Density-matrix bounds for HBeLi as the orbital space grows

The model geometry is linear, with these bond lengths in Å: Li–Be 2.44; Be–H 1.37. H(M) is the Coulomb Hamiltonian of 4 electrons in the 2 highest filled orbitals of restricted Hartree–Fock/cc-pVDZ and the first M − 2 of their MP2 natural virtual orbitals, with 2 inner orbitals (2 a₁) kept full. This finite model is defined by its integrals in double precision, and its lower bounds say nothing about the continuum.

Orbitals (C2v labels; main atomic weights; outer means beyond the valence shells):
1 (a₁): σ(Be–H); H 1s 64%, Be 2s 30%
2 (a₁): σ(Li–Be); Li 2s 39%, Be 2s 27%, Be 2p 18%
3 (b₁), 4 (b₂): π(Li–Be); Be 2p 58%, Li 2p 23%, non-valence 19%
5 (a₁): σ*(Li–Be); Li 2s 47%, Be 2s 20%
6 (a₁): σ*(Be–H); Be 2p 51%, H 1s 23%
7 (a₁): outer σ
8 (b₁), 9 (b₂): outer π
10 (a₁): outer σ
11 (b₁), 12 (b₂): partly outer π
13 (a₁): partly outer σ
14 (a₁): outer σ
15 (b₁), 16 (b₂): outer π

E(M) is its lowest singlet eigenvalue, in millihartree (mEh) from the Hartree–Fock determinant Φ, at −22.6129 hartree. How tight are the lower bounds at M = 4, 5, 6, 7, 10, 12 and 16, and does a bound for one space hold in the next?

Energy bounds are rounded outwards (lower ones down, upper ones up), and the tabulated MP2, CCSD and CCSD(T) energies towards E. The gaps and percentages that follow come from the printed numbers, and are rounded up where marked ≤.

⟨H⟩ is linear in the one- and two-electron density matrices (the moments), so its minimum under conditions that every state obeys is a lower bound, here certified in interval arithmetic. The minimizing moments are called the optimum. With annihilators a, occupations n = a†a and their total N, ⟨B†B⟩ ≥ 0 for any linear combination B of monomials aa (D), a†a† (Q) or a†a (G). For aaa (T1) or a†aa (T2), the three-electron terms cancel in ⟨B†B + BB†⟩ ≥ 0. The moments are spin-invariant, and obey the sum rules ⟨X(N − 4)⟩ = ⟨XS_z⟩ = 0 for X = 1 or a†a.

The MP2 occupations of orbitals 3 to 16 are 0.014, 0.014, 0.014, 0.0088, 0.0051, 0.0048, 0.0048, 0.0023, 0.0012, 0.0012, 0.00057, 0.00042, 0.00042, 0.00042. Full CI gives the trial states Ψ, which are numerically exact.
M | determinants | totally symmetric singlet functions | distinct moments | E ≤
4 | C(4,2)² = 36 | 8 | 35 | −23.5041
5 | C(5,2)² = 100 | 19 | 76 | −30.9571
6 | C(6,2)² = 225 | 41 | 153 | −43.0322
7 | C(7,2)² = 441 | 81 | 287 | −50.3749
10 | C(10,2)² = 2,025 | 273 | 890 | −66.4667
12 | C(12,2)² = 4,356 | 504 | 1,599 | −68.9242
16 | C(16,2)² = 14,400 | 1,568 | 4,856 | −71.52

Lower bounds, each with its gap over the correlation energy −E(M) and its seconds (– was not run):
M | DQ | DQG | DQG+T1 | DQG+T1+T2
4 | −24.156 (2.8%, 0.01) | −23.5048 (0.0030%, 0.02) | −23.5047 (0.0026%, 0.02) | −23.5042 (≤ 0.00043%, 0.04)
5 | −32.500 (5.0%, 0.02) | −30.9615 (0.014%, 0.03) | −30.9606 (0.011%, 0.04) | −30.9572 (≤ 0.00033%, 0.1)
6 | −61.44 (43%, 0.02) | −43.972 (2.2%, 0.04) | −43.532 (1.2%, 0.06) | −43.0332 (0.0023%, 0.3)
7 | −79.7 (58%, 0.05) | −51.445 (2.1%, 0.08) | −51.128 (1.5%, 0.2) | −50.3856 (0.021%, 0.8)
10 | −122.9 (85%, 0.4) | −68.53 (3.1%, 0.7) | −68.300 (2.8%, 1.8) | −66.5135 (0.070%, 11)
12 | −127.8 (85%, 1.5) | −71.05 (3.1%, 2.1) | −70.806 (2.7%, 4.7) | −68.9857 (0.089%, 58)
16 | −135.1 (89%, 34) | −73.71 (3.1%, 40) | – | –

At M = 6 (moments are uncertified), the DQG optimum violates T1, for example on orbitals 1 [σ(Be–H)], 2 [σ(Li–Be)] and 6 [σ*(Be–H)]. Take B₁ = a₆↑a₂↑a₁↓ and B₂ = a₆↑a₁↓a₁↑ (braces are anticommutators).
rounded mean of | Ψ | DQG
{B₁†, B₁} = n₁↓n₂↑n₆↑ + (1−n₁↓)(1−n₂↑)(1−n₆↑) = 1 − n₁↓ − n₂↑ − n₆↑ + n₁↓n₂↑ + n₁↓n₆↑ + n₂↑n₆↑ | 0.00344 | 0.00269
{B₂†, B₂} = n₁↑n₁↓n₆↑ + (1−n₁↑)(1−n₁↓)(1−n₆↑) | 0.00122 | 0.00119
{B₁†, B₂} = −[n₁↓n₆↑ − (1−n₁↓)(1−n₆↑)]a†₂↑a₁↑ = (1 − n₁↓ − n₆↑)a†₂↑a₁↑ | −0.00152 | −0.00232
In the last column the cross term's size exceeds the Cauchy–Schwarz limit √(0.00269×0.00119) = 0.00179. For B = B₁ + B₂, ⟨B†B + BB†⟩ = 0.00269 + 0.00119 − 2×0.00232 = −0.00076, against 0.00162 in Ψ. Alone, this 2×2 block gives E ≥ −43.924, closing 5.1% of the gap.

At M = 6, the DQG optimum violates T2, for example on orbitals 1 [σ(Be–H)], 2 [σ(Li–Be)] and 6 [σ*(Be–H)]. Take B₁ = a†₁↓a₆↓a₁↑ and B₂ = a†₂↓a₆↓a₁↑.
rounded mean of | Ψ | DQG
{B₁†, B₁} = n₁↑(1−n₁↓)n₆↓ + (1−n₁↑)n₁↓(1−n₆↓) = n₁↓ − n₁↑n₁↓ + n₁↑n₆↓ − n₁↓n₆↓ | 0.0037 | 0.0025
{B₂†, B₂} = n₁↑(1−n₂↓)n₆↓ + (1−n₁↑)n₂↓(1−n₆↓) | 0.0015 | 0.0010
{B₁†, B₂} = −[n₁↑n₆↓ − (1−n₁↑)(1−n₆↓)]a†₂↓a₁↓ = (1 − n₁↑ − n₆↓)a†₂↓a₁↓ | −0.0015 | −0.0023
In the last column the cross term's size exceeds the Cauchy–Schwarz limit √(0.0025×0.0010) = 0.0016. For B = B₁ + B₂, ⟨B†B + BB†⟩ = 0.0025 + 0.0010 − 2×0.0023 = −0.0011, against 0.0022 in Ψ. Alone, this 2×2 block gives E ≥ −43.944, closing 3.0% of the gap.

At M = 7, the DQG optimum violates T1, for example on orbitals 1 [σ(Be–H)], 2 [σ(Li–Be)], 5 [σ*(Li–Be)], 6 [σ*(Be–H)] and 7 [outer σ]. Take B₁ = a₇↓a₇↑a₆↑, B₂ = a₇↓a₆↑a₅↑, B₃ = a₆↑a₁↓a₁↑ and B₄ = a₆↑a₂↑a₁↓.
rounded mean of | Ψ | DQG
{B₁†, B₁} = n₆↑n₇↑n₇↓ + (1−n₆↑)(1−n₇↑)(1−n₇↓) = 1 − n₆↑ − n₇↑ − n₇↓ + n₆↑n₇↑ + n₆↑n₇↓ + n₇↑n₇↓ | 0.98570 | 0.98490
{B₂†, B₂} = n₅↑n₆↑n₇↓ + (1−n₅↑)(1−n₆↑)(1−n₇↓) | 0.97192 | 0.97099
{B₃†, B₃} = n₁↑n₁↓n₆↑ + (1−n₁↑)(1−n₁↓)(1−n₆↑) | 0.00501 | 0.00499
{B₄†, B₄} = n₁↓n₂↑n₆↑ + (1−n₁↓)(1−n₂↑)(1−n₆↑) | 0.00437 | 0.00380
{B₁†, B₂} = −[n₆↑n₇↓ − (1−n₆↑)(1−n₇↓)]a†₇↑a₅↑ = (1 − n₆↑ − n₇↓)a†₇↑a₅↑ | 0.00114 | 0.00132
{B₁†, B₃} = [n₆↑ + (1−n₆↑)]a†₇↑a†₇↓a₁↓a₁↑ = a†₇↑a†₇↓a₁↓a₁↑ | −0.05968 | −0.06096
{B₁†, B₄} = [n₆↑ + (1−n₆↑)]a†₇↑a†₇↓a₂↑a₁↓ = a†₇↑a†₇↓a₂↑a₁↓ | −0.01780 | −0.01925
{B₂†, B₃} = −[n₆↑ + (1−n₆↑)]a†₅↑a†₇↓a₁↓a₁↑ = −a†₅↑a†₇↓a₁↓a₁↑ | −0.00744 | −0.00709
{B₂†, B₄} = −[n₆↑ + (1−n₆↑)]a†₅↑a†₇↓a₂↑a₁↓ = −a†₅↑a†₇↓a₂↑a₁↓ | −0.01685 | −0.01822
{B₃†, B₄} = −[n₁↓n₆↑ − (1−n₁↓)(1−n₆↑)]a†₁↑a₂↑ = (1 − n₁↓ − n₆↑)a†₁↑a₂↑ | −0.00034 | −0.00097
For B = 3B₁ + B₂ + 35B₃ + 23B₄, the last column gives ⟨B†B + BB†⟩ = 9×0.98490 + 0.97099 + 1225×0.00499 + 529×0.00380 + 6×0.00132 − 210×0.06096 − 138×0.01925 − 70×0.00709 − 46×0.01822 − 1610×0.00097 = −0.38826, against 1.46654 in Ψ. Alone, this 4×4 block gives E ≥ −51.431, closing 1.3% of the gap.

At M = 7, the DQG optimum violates T2, for example on orbitals 2 [σ(Li–Be)] and 6 [σ*(Be–H)]. Take B₁ = a†₂↓a₆↑a₂↑ and B₂ = a†₆↓a₆↑a₂↑.
rounded mean of | Ψ | DQG
{B₁†, B₁} = n₂↑(1−n₂↓)n₆↑ + (1−n₂↑)n₂↓(1−n₆↑) = n₂↓ − n₂↑n₂↓ + n₂↑n₆↑ − n₂↓n₆↑ | 0.0043 | 0.0039
{B₂†, B₂} = n₂↑n₆↑(1−n₆↓) + (1−n₂↑)(1−n₆↑)n₆↓ | 0.0005 | 0.0001
{B₁†, B₂} = −[n₂↑n₆↑ − (1−n₂↑)(1−n₆↑)]a†₆↓a₂↓ = (1 − n₂↑ − n₆↑)a†₆↓a₂↓ | 0.0001 | −0.0020
In the last column the cross term's size exceeds the Cauchy–Schwarz limit √(0.0039×0.0001) = 0.0006. For B = B₁ + 2B₂, ⟨B†B + BB†⟩ = 0.0039 + 4×0.0001 − 4×0.0020 = −0.0037, against 0.0067 in Ψ. Alone, this 2×2 block gives E ≥ −51.419, closing 2.4% of the gap.

The best bounds enclose the fall in E at each step. The last two columns name the first trial state that lies below the smaller space's lower bound.
step | at least | at most | undercuts DQG | undercuts DQ
4 → 5 | −23.5042 − (−30.9571) = 7.4529 | −23.5041 − (−30.9572) = 7.4531 | M = 5 | M = 5
5 → 6 | −30.9572 − (−43.0322) = 12.075 | −30.9571 − (−43.0332) = 12.0761 | M = 6 | M = 6
6 → 7 | −43.0332 − (−50.3749) = 7.3417 | −43.0322 − (−50.3856) = 7.3534 | M = 7 | M = 10
7 → 10 | −50.3856 − (−66.4667) = 16.0811 | −50.3749 − (−66.5135) = 16.1386 | M = 10 | none here
10 → 12 | −66.5135 − (−68.9242) = 2.4107 | −66.4667 − (−68.9857) = 2.519 | M = 12 | none here
12 → 16 | −68.9857 − (−71.52) = 2.5343 | −68.9242 − (−73.71) = 4.7858 | M = 16 | none here
So a bound does not carry over: the best one for M = 4, 5, 6, 7, 10 or 12 is provably false in the next space.

Floating-point approximations, and the side of E(M) on which the bounds put them:
M | MP2 | CCSD | CCSD(T)
4 | −11.2 above | −23.5038 above | −23.5038 above
5 | −16.6 above | −30.9551 above | −30.9557 above
6 | −24.7 above | −42.978 above | −43.002 above
7 | −30.2 above | −50.291 above | −50.331 above
10 | −43.5 above | −66.19 above | −66.370 above
12 | −45.9 above | −68.31 above | −68.741 above
16 | −49.1 above | −70.58 above | −71.24 above
With all 29 virtual orbitals, MP2 gives −50.6.